Lower bounds from smaller clusters, for charges (−1, −2, −2, +5) of masses (10, 3, 2, 1) in a plane

Four point charges move in a continuous plane, with H = Σ pᵢ²/2mᵢ + Σᵢ<ⱼ qᵢqⱼ/rᵢⱼ and ħ = 1. Particles 1 to 4 have charges −1, −2, −2, +5 and masses 10, 3, 2, 1. E is the bottom of the spectrum, at zero total momentum. Labels such as 14 name groups of particles. Bound E by splitting H.

Bounds are rounded outwards (lower ones down, upper ones up). Gaps, and percentages of them, come from the printed numbers.

If H is split into pieces, E is at least the sum of their ground energies. An attraction −g/r with kinetic energy νk²/2, where the momentum k is conjugate to the separation, has the ground energy −2g²/ν. An isolated pair has ν = 1/mᵢ + 1/mⱼ:
attracting pairs | g | ν | energy alone
14 | 5 | 1.1 | −45.45
24 | 10 | 4/3 | −150
34 | 10 | 1.5 | −400/3

Drop the repulsions (12, 13, 23) and divide each particle's kinetic energy equally among its attractions. Rounded down, the pairs get ν₁₄ = 13/30; ν₂₄ = 2/3; ν₃₄ = 5/6, so E ≥ −2[25/(13/30) + 100/(2/3) + 100/(5/6)] ≥ −655.39. Better, particle 4 gives 0.29 to 14, 0.44 to 24 and 0.27 to 34. Then ν₁₄ = 0.39; ν₂₄ = 0.7733; ν₃₄ = 0.77, and E ≥ −2[25/0.39 + 100/0.7733 + 100/0.77] ≥ −646.58.

At zero total momentum p₁ can be eliminated, and any combination Σcₙpₙ with cⱼ − cᵢ = 1 (and c₁ = 0) is conjugate to the separation of i and j. A semidefinite program picks
k₁₄ = 0.566p₂ + 0.573p₃ + p₄, ν₁₄ = 0.59
k₂₄ = −0.472p₂ + 0.091p₃ + 0.528p₄, ν₂₄ = 1.071
k₃₄ = 0.066p₂ − 0.578p₃ + 0.422p₄, ν₃₄ = 1.187
To three decimals, Σνk² is 0.433p₂² + 0.599p₃² + 1.1p₄² + 0.2p₂·p₃ + 0.2p₂·p₄ + 0.2p₃·p₄, and twice the kinetic energy is 0.433p₂² + 0.6p₃² + 1.1p₄² + 0.2p₂·p₃ + 0.2p₂·p₄ + 0.2p₃·p₄. Unrounded, the latter minus the former is positive semidefinite. So E ≥ −2[25/0.59 + 100/1.071 + 100/1.187] ≥ −439.98.

A triple can also keep part of a repulsion. Each takes a positive part of the kinetic form, which fixes its three ν (rounded here, with their shares of the isolated values; the rest of each is spent in triples that lack that pair). Its energy is at least inf (hφ)/φ for its Hamiltonian h and any φ > 0 (Barta). Here log φ is a polynomial of 255 terms in compactified distances, and Bernstein expansions verify the infimum. With optimized shares:
124: potential −2.9/r₁₄ − 3.6/r₂₄ + 2/r₁₂, with ν₁₄ = 0.4912 (45%), ν₂₄ = 0.4774 (36%), ν₁₂ = 0.1286 (30%). Its pair 24 alone would have −54.29, and the triple is above −68.367.
134: potential −2.1/r₁₄ − 3.7/r₃₄ + 2/r₁₃, with ν₁₄ = 0.3301 (30%), ν₃₄ = 0.5454 (36%), ν₁₃ = 0.1457 (24%). Its pair 34 alone would have −50.20, and the triple is above −55.933.
234: potential −6.4/r₂₄ − 6.3/r₃₄ + 4/r₂₃, with ν₂₄ = 0.8083 (61%), ν₃₄ = 0.8864 (59%), ν₂₃ = 0.3534 (42%). Its pair 24 alone would have −101.3, and the triple is above −140.954.
So E ≥ −68.367 − 55.933 − 140.954 ≥ −265.26.

From above, 200 correlated Gaussians give E ≤ −250.97, in ball arithmetic. Relative to that energy:
pieces | E ≥ | gap | seconds
pairs, equal shares | −655.39 | 161% | –
pairs, tuned shares | −646.58 | 158% | –
pairs, mixed momenta | −439.98 | 75% | 0.02
triples | −265.26 | 5.7% | 140
Thus −265.26 ≤ E ≤ −250.97, from the row for triples. Triples close 92% of the gap that pairs leave.

The rest is uncertified. The triples' own trial energies add up to −262.31, so up to about 21% of their gap comes from bounding them, and the rest from the splitting. With the repulsions dropped, the best triples would give about −424. In the Gaussian state the repulsion is 28.6 (12), 25.8 (13) and 64.0 (23), or 63% of the pairs' gap of 189.01. Each triple's mean in that state exceeds its bound. The last column is the loss, relative to |E|, of the best splitting without that triple and its copies.
triple | mean | excess, over all copies | loss without it
124 | −63.844 | 4.523 | 15%
134 | −50.997 | 4.936 | 12%
234 | −136.132 | 4.822 | 32%

The relaxations' optimal ⟨1/r⟩, beside the Gaussian state's:
pairs | coupling | pairs' optimum | triples' optimum | Gaussians
12 | +2 | dropped | 13 | 14.3
13 | +2 | dropped | 12 | 12.9
14 | −5 | 33.9 | 20 | 17.9
23 | +4 | dropped | 15 | 16.0
24 | −10 | 37.3 | 29 | 28.8
34 | −10 | 33.7 | 24 | 24.3